Three proposed lower bounds for masses 3, 1 and ∞ and charges −1, −3/2 and 8

In the 3D continuum (ħ = 1), three particles with masses 3, 1 and ∞ and charges −1, −3/2 and 8 have
H = p₁²/6 + p₂²/2 + 3/(2r₁₂) − 8/r₁₃ − 12/r₂₃.
E is the bottom of the spectrum, with particle 3 fixed.
Test these claims.
(a) 1/r₁₂ ≥ 1/(r₁₃ + r₂₃) ≥ (1/r₁₃ + 1/r₂₃)/4 lowers both attractions by 3/8, so E ≥ −3·(61/8)²/2 − (93/8)²/2.
(b) In exp(−24r₁₃ − 12r₂₃), H has a mean of −153.333 and a variance of 160.3. Free particles have energy 0, so by Temple's inequality E ≥ −153.333 − 160.3/153.333.
(c) In exp(−24r₁₃ − 12r₂₃), H has a mean of −153.333 and a variance of 160.3. The continuum starts at −96, so by Temple's inequality E ≥ −153.333 − 160.3/(153.333 − 96).

Final and intermediate bounds are rounded outwards (lower ones down, upper ones up) unless marked otherwise, with their coefficients rounded in the safe direction and a claim's variance up. The gap comes from the printed bounds.

1. A trial state. Any state's mean energy bounds E from above. Put r₁₂ = x + y, r₁₃ = x + z, r₂₃ = y + z, with volume r₁₂r₁₃r₂₃ dx dy dz. For the weight exp(−αx − βy − γz), let Π = αβγ. In units of 1/Π³, the overlap (the integral of 1) is 2(α + β + γ)(αβ + αγ + βγ) − 4Π, and the integral of 1/r₁₂ is 2α²β² + (α + β + γ)Π. By parts, ψ = e^(−F) has ⟨p²⟩ = ⟨∇²F⟩/2. Take ψ = exp(−13r₁₃/2 − 3r₂₃).
ψ² has (α, β, γ) = (13, 6, 19), Π = 1482 and overlap 2·38·439 − 4·1482 = 27436. 1/r₁₂ gives 2·78² + 56316 = 68484, 1/r₁₃ gives 2·247² + 56316 = 178334 and 1/r₂₃ gives 2·114² + 56316 = 82308.
Then p₁² gives (13/2)·178334 = 1159171 and p₂² gives 3·82308 = 246924. The kinetic energy is (1/6)·1159171 + (1/2)·246924 = 1899943/6 and the net attraction is −(3/2)·68484 + 8·178334 + 12·82308 = 2311642.
Multiplying the exponents by λ gives ⟨H⟩ ≤ 11.5417λ² − 84.2557λ. At λ ≈ 3.650, E ≤ −84.2557²/(4·11.5417) ≤ −153.76.

2. A bound that holds. Without 3/(2r₁₂) the ground state is exp(−24r₁₃ − 12r₂₃), at −96 − 72 = −168, and the next level is 54 higher. The bare ground state has ⟨r₁₂⟩ = 3/48 + 3/24 − (3·24² + 7·24·12 + 3·12²)/(2·36³) ≤ 0.1428, so by Cauchy–Schwarz 3/(2r₁₂) is at least (3/2)/0.1428 times its projector. That lifts this one state and leaves the next level where it is.
E ≥ −168 + min((3/2)/0.1428, 54) = −18742/119 ≥ −157.50.

3. The claims.
(a) comes to about −154.78, which the bounds here don't decide. The argument fails. The second inequality is reversed: at the radii 1/24 and 1/4 its sides are 3.43 and 7.
(b) comes to about −154.38, which the bounds here don't decide. The argument fails. Temple needs the rest of the spectrum to lie above 0, but a continuum already starts at −96.
(c) comes to about −156.13, which the bounds here don't decide. The argument fails. Temple needs a lower bound on the second level, and the tail −21/(2r) puts infinitely many levels below −96. Dropping the repulsion proves only that the second level is at least −114.

Result: −157.50 ≤ E ≤ −153.76. The gap is 2.4% of the trial state's total binding, 153.76.